Ising model on the square bilayer, with J₁, J₁′, J₂, J₃ and J₄

The infinite square bilayer consists of the integer points (x, y, z) with z = 0 or 1, with metric R² = x² + y² + z². Each site has a spin σ = ±1, and H = Σ J σᵢσⱼ, counting each pair once, with couplings labelled by symmetry class.

class | R² | example | pairs per site
1 | 1 | (0,0,0) to (1,0,0), Δz = 0 | 2
1′ | 1 | (0,0,0) to (0,0,1), Δz = ±1 | 1/2
2 | 2 | (0,0,0) to (1,0,1), Δz = ±1 | 2
3 | 3 | (0,0,0) to (1,1,1) | 2
4 | 4 | (0,0,0) to (2,0,0) | 2

Bound the ground-state energy per site, E₀, for (J₁, J₁′, J₂, J₃, J₄) = (−3, −1, −1, 1, 2), (10, 9, −5, −4, 4), (4, −1, 3, 3, 1), (12, 3, −2, 1, 8) and (3, 1, −1, 1, 1).

With spatial averages C = ⟨σᵢσⱼ⟩, the energy per site is E = 2J₁C₁ + (1/2)J₁′C₁′ + 2J₂C₂ + 2J₃C₃ + 2J₄C₄. An inequality that holds in every state of a small cluster can be averaged over all the cluster's symmetry images. That makes it a linear constraint on these moments in any configuration, periodic or not. Below, a, b, c, … are the values on a cluster's sites, in order, and brackets give the classes of their pairs. Each step adds a constraint that the last optimum violates, and minimizes E again. The steps were picked from a wider search, with the final certificate known.

For (−3, −1, −1, 1, 2), E = −6C₁ − (1/2)C₁′ − 2C₂ + 2C₃ + 4C₄. Term by term, E ≥ −29/2 at the moments (C₁, C₁′, C₂, C₃, C₄) = (1, 1, 1, −1, −1).
On the straight row a (0,0,0), b (1,0,0), c (2,0,0) [ab, bc in class 1; ac in 4], ⟨(a−b+c)²⟩ = 3 − 4C₁ + 2C₄ ≥ 1, as the sum is odd, so L₁ = 1 − 2C₁ + C₄ ≥ 0. It was −2 at the last optimum; now linear programming gives E ≥ −17/2 at (0, 1, 1, −1, −1).
On the right triangle a (0,0,0), b (2,0,0), c (1,0,1) [ac, bc in 2; ab in 4], (a+b−c)² ≥ 1 gives L₂ = 1 − 2C₂ + C₄ ≥ 0. It was −2; now E ≥ −13/2 at (1, 1, 1, −1, 1).
On (0,0,0), (0,1,0), (1,0,1) [ab in 1; ac in 2; bc in 3], (b+c−a)² ≥ 1 gives L₃ = 1 − C₁ − C₂ + C₃ ≥ 0. It was −2, but (0, 1, 0, −1, −1) still reaches −13/2.
On (0,0,0), (2,0,0), (1,1,1) [ac, bc in 3; ab in 4], (a+b+c)² ≥ 1 gives L₄ = 1 + 2C₃ + C₄ ≥ 0. It was −2; now E ≥ −31/6 at (1/3, 1, 1/3, −1/3, −1/3).
On a (−1,0,0), b (0,0,0), c (1,0,0), d (0,−1,1), e (0,1,1) [ab, bc in 1; bd, be in 2; ad, ae, cd, ce in 3; ac, de in 4], ⟨(a−b+c+d+e)²⟩ = 5 − 4C₁ − 4C₂ + 8C₃ + 4C₄ ≥ 1, so L₅ = 1 − C₁ − C₂ + 2C₃ + C₄ ≥ 0. It was −2/3; now E ≥ −9/2 at (1/2, 1, 1/2, 0, 0).
The certificate is E + 9/2 = (5/2)L₁ + (1/2)L₂ + L₅ + (1/2)(1 − C₁′), in which no term is negative. From above, a search of periodic cells suggests σ = −1 only where y ≡ 0, 1 mod 4 (8-site cell). Per cell 4 of 16, 0 of 4, 4 of 16, 8 of 16 and 8 of 16 pairs are antiparallel, which matches the optimum, so E₀ = −9/2.
Relative to the ordering energy (a uniformly random configuration’s energy minus this one’s), 9/2, the gap went 222%, 89%, 44%, 44%, 15%, 0, and dropping one constraint reopens it to 111% (L₁), 22% (L₂) or 15% (L₅). For general couplings the multipliers are (J₂ + 2J₄ − 3J₁ − 2J₃)/4 on L₁, (J₁ − 3J₂ − 2J₃ + 2J₄)/4 on L₂, −J₁ − J₂ − 2J₄ on L₃, (J₁ + J₂ + 2J₃ + 2J₄)/2 on L₅ and −J₁′/2 on (1 − C₁′). Varying J₃ alone, the proof holds for 0 ≤ J₃ ≤ 2. Below 0 the structure is beaten by σ = +1 everywhere, with moments (1, 1, 1, 1, 1).

For (10, 9, −5, −4, 4), E = 20C₁ + (9/2)C₁′ − 10C₂ − 8C₃ + 8C₄. With L₁ to L₅, E ≥ −81/2 at (−1, −1, 0, 1, −1).
On the sites of L₃, (a+b−c)² ≥ 1 gives L₆ = 1 + C₁ − C₂ − C₃ ≥ 0. It was −1; now E ≥ −65/2 at (−1, −1, 0, 0, −1).
On the sites of L₁, (a+b+c)² ≥ 1 gives L₇ = 1 + 2C₁ + C₄ ≥ 0. It was −2; now E ≥ −41/2 at (0, −1, 0, 1, −1).
On the sites of L₄, (a+b−c)² ≥ 1 gives L₈ = 1 − 2C₃ + C₄ ≥ 0. It was −2; now E ≥ −119/6 at (−1/3, −1, 1/3, 1/3, −1/3).
On the sites of L₅, ⟨(a+b+c−d−e)²⟩ = 5 + 4C₁ − 4C₂ − 8C₃ + 4C₄ ≥ 1, so L₉ = 1 + C₁ − C₂ − 2C₃ + C₄ ≥ 0. It was −2/3; now E ≥ −39/2 at (−1/2, −1, 1/2, 0, 0).
The certificate is E + 39/2 = (5/4)L₂ + 7L₆ + (25/4)L₇ + (1/2)L₉ + (9/2)(1 + C₁′). Take σ = −1 only where 2x + y + 2z ≡ 0, 1 mod 4 (8-site cell). Per cell 12 of 16, 4 of 4, 4 of 16, 8 of 16 and 8 of 16 pairs are antiparallel, which matches the optimum, so E₀ = −39/2.
Relative to the ordering energy, 39/2, the gap went 108%, 67%, 5.1%, 1.7%, 0, and dropping one constraint reopens it to 5.1% (L₂), 36% (L₆), 43% (L₇) or 1.7% (L₉). As C₄ = (1/4)L₂ − L₆ + (1/4)L₇ + (1/2)L₉, any configuration within ε of E₀ has −(1/7)ε ≤ C₄ ≤ ε.

For (4, −1, 3, 3, 1), E = 8C₁ − (1/2)C₁′ + 6C₂ + 6C₃ + 2C₄. With L₁ to L₉, E ≥ −37/2 at (−1, 1, −1, −1, 1).
On the sites of L₃, (a+b+c)² ≥ 1 gives L₁₀ = 1 + C₁ + C₂ + C₃ ≥ 0. It was −2; now E ≥ −17/2 at (0, 1, −1, 0, −1).
On (0,0,0), (1,0,0), (0,0,1) [ab in 1; ac in 1′; bc in 2], (b+c−a)² ≥ 1 gives L₁₁ = 1 − C₁ − C₁′ + C₂ ≥ 0. It was −1; now E ≥ −8 at (0, 0, −1, 0, −1).
On the sites of L₂, (a+b+c)² ≥ 1 gives L₁₂ = 1 + 2C₂ + C₄ ≥ 0. It was −2; now E ≥ −47/6 at (−1/3, 1, −1/3, −1/3, −1/3).
On the sites of L₅, ⟨(a+b+c+d+e)²⟩ = 5 + 4C₁ + 4C₂ + 8C₃ + 4C₄ ≥ 1, so L₁₃ = 1 + C₁ + C₂ + 2C₃ + C₄ ≥ 0. It was −2/3; now E ≥ −15/2 at (−1/2, 1, −1/2, 0, 0).
The certificate is E + 15/2 = (5/4)L₇ + 5L₁₀ + (1/4)L₁₂ + (1/2)L₁₃ + (1/2)(1 − C₁′). Take σ = −1 only where 2x + y ≡ 0, 1 mod 4 (8-site cell). Per cell 12 of 16, 0 of 4, 12 of 16, 8 of 16 and 8 of 16 pairs are antiparallel, which matches the optimum, so E₀ = −15/2.
Relative to the ordering energy, 15/2, the gap went 147%, 13%, 6.7%, 4.4%, 0, and dropping one constraint reopens it to 13% (L₇), 67% (L₁₀) or 4.4% (L₁₃). Dropping just L₁₂ costs nothing. The simpler choice of σ = −1 only where x + y ≡ 0 mod 2 (4-site cell) has moments (−1, 1, −1, 1, 1), so the certificate's nonzero term is L₁₃ = 2, and it lies (1/2)·2 = 1 above the lower bound.

For (12, 3, −2, 1, 8), E = 24C₁ + (3/2)C₁′ − 4C₂ + 2C₃ + 16C₄. With L₁ to L₁₃, E ≥ −35/2 at (0, −1, 0, 0, −1).
The certificate is E + 35/2 = 2L₂ + L₄ + 12L₇ + (3/2)(1 + C₁′) + (1 + C₄). Take σ = −1 only where x − y + 2z ≡ 0, 1 mod 4 (8-site cell). Per cell 8 of 16, 4 of 4, 8 of 16, 8 of 16 and 16 of 16 pairs are antiparallel, which matches the optimum, so E₀ = −35/2.
Relative to the ordering energy, 35/2, dropping one constraint reopens the gap to 2.3% (L₂) or 48% (L₇). Dropping just L₄ costs nothing. For general couplings the multipliers are −J₂ on L₂, J₃ on L₄, J₁ on L₇, J₁′/2 on (1 + C₁′) and J₂ + 2J₄ − J₁ − J₃ on (1 + C₄). Varying J₂ alone, the proof holds for −3 ≤ J₂ ≤ 0. Below −3 the structure is beaten by σ = −1 only where x + y + z ≡ 0 mod 2 (4-site cell), with moments (−1, −1, 1, −1, 1).

For (3, 1, −1, 1, 1), E = 6C₁ + (1/2)C₁′ − 2C₂ + 2C₃ + 2C₄. With L₁ to L₁₃, E ≥ −17/2 at (−1, −1, 1, −1, 1).
The certificate is E + 17/2 = L₂ + L₄ + 6(1 + C₁) + (1/2)(1 + C₁′). Take σ = −1 only where x + y + z ≡ 0 mod 2 (4-site cell). Per cell 8 of 8, 2 of 2, 0 of 8, 8 of 8 and 0 of 8 pairs are antiparallel, which matches the optimum, so E₀ = −17/2.
The simpler choice of σ = −1 only where z ≡ 1 mod 2 (2-site cell) has moments (1, −1, −1, −1, 1), so the certificate's nonzero terms are L₂ = 4 and 1 + C₁ = 2, and it lies 4 + 6·2 = 16 above the lower bound.

The searches whose results were kept took 0.5 s.